A lower bound from overlapping impurity models for a ring of 9 sites in the attractive Hubbard model

The nine sites have one orbital each, and the nine bonds are 1–2–…–9 and 1–9. The Hamiltonian is H = −t Σ hᵢⱼ + U Σ nᵢ↑nᵢ↓, where hᵢⱼ = Σσ (c†ᵢσ cⱼσ + h.c.) hops along a bond. Here t = 1 and U = −2, so energies are in units of t.

We bound E₀, the lowest energy of this finite lattice model with nine electrons, by writing H as small impurity models plus free electrons.

Bounds are rounded outwards (lower ones down, upper ones up, after a tiny safety margin that can shift even round values). Gaps and their percentages come from the printed numbers.

The one-electron levels are −2, −1.532 (twice), −0.347 (twice), 1 (twice) and 1.879 (twice), so nine free electrons leave an open shell, with three in the two orbitals at −0.347. The best determinant found gives −15.684 and a Lanczos vector of spin 1/2 over 15,876 determinants gives E₀ ≤ −16.216. The difference, 0.532, serves as the correlation energy.

Let P be the spin-summed density matrix of free electrons at a temperature τ. For τ = 0.3, the best of seven tried for single sites, the chemical potential is −0.05 and the occupations, each rounded from its full value, are over 1.99, 1.99 (×2), 1.45 (×2), 0.06 (×2) and under 0.01 (×2). In P, site i is tied to just one other orbital, its bath fᵢ ∝ Σ Pᵢⱼcⱼ over j ≠ i. Since −2n↑n↓ = −(n − 1)² − (n − 1), we take from H, for each site, the two-orbital piece −(nᵢ − 1)² − vΣσ(c†ᵢσfᵢσ + h.c.) + a(nᵢ − 1) + b(Σσ f†ᵢσfᵢσ − 1), with fᵢ normalized. What remains has no interaction, and the lowest energies of all the parts add up to a lower bound, although the fᵢ overlap. A piece's lowest energy is taken over all electron numbers. Below, fᵢ is row i of 100P, rounded and without its smallest entries, for the first of the equivalent sites; v, a and b are tuned; and the slack is the piece's mean in the symmetry-averaged trial state less its bound.

sites | fᵢ ∝ | v | a | b | energy ≥ | slack
1, 2, 3, 4, 5, 6, 7, 8, 9 | 61c₂ + 61c₉ − 15c₄ − 15c₇ + 5c₅ + 5c₆ | 0.37 | 0.2 | 0.2 | −1.4001 | 0.122

The 9 pieces add up to at least −12.6009. H's one-body matrix less theirs has eigenvalues e = −1.6150, −1.1566 (twice), −0.2316 (twice), −0.2292 (twice) and 0.6250 (twice), and the remainder is Σ e(n − 1) over those orbitals. With 9 electrons Σ e(n − 1) is at least −4.952, so E₀ ≥ −4.952 − 12.6009 = −17.5529. The 9 pieces' slacks add up to 1.098, which is 82% of the 1.3369 between this and the upper bound.

With P unrounded, τ sets how far the baths reach. A piece can also be a bond with its baths (orthogonalized to it and each other), any one-body terms and tuned shares of U. Each bound is found and verified in about 0.04 s for sites and 0.09 s for bonds, and gaps are shares of the correlation energy.

τ | neighbours' share of Σ Pᵢⱼ², i ≠ j | E₀ ≥ from 9 sites | gap | E₀ ≥ from 9 bonds | gap
0.1 | 92% | −17.478 | 237% | −17.108 | 168%
0.2 | 93% | −17.477 | 237% | −17.104 | 167%
0.3 | 94% | −17.469 | 236% | −17.078 | 162%
0.5 | 97% | −17.488 | 239% | −17.012 | 150%
0.7 | 99% | −17.551 | 251% | −16.984 | 144%
1 | 99.6% | −17.642 | 268% | −17.004 | 148%
2 | >99.9% | −17.749 | 288% | −17.031 | 153%

At τ = 0.7, the 9 connected triples with their baths (up to six orbitals, 1.7 s) give E₀ ≥ −16.733, a gap of 97%. Without baths, the bounds and gaps are −20.171 (743%) for sites, −19.199 (561%) for bonds, −17.787 (295%) for triples and −16.981 (144%) for connected sets of four. At best, −16.733 ≤ E₀ ≤ −16.216. At other U, the best of those temperatures give:

U | best determinant | E₀ ≤ | τ | E₀ ≥ from sites | gap | τ | E₀ ≥ from bonds | gap
−0.5 | −12.2840 | −12.3200 | 0.1 | −12.6445 | 901% | 0.1 | −12.5411 | 614%
−1 | −13.404 | −13.545 | 0.1 | −14.136 | 419% | 0.2 | −13.969 | 301%
−4 | −21.049 | −22.337 | 1 | −24.539 | 171% | 1 | −23.598 | 98%
−8 | −35.103 | −36.511 | 2 | −40.117 | 256% | 2 | −39.264 | 196%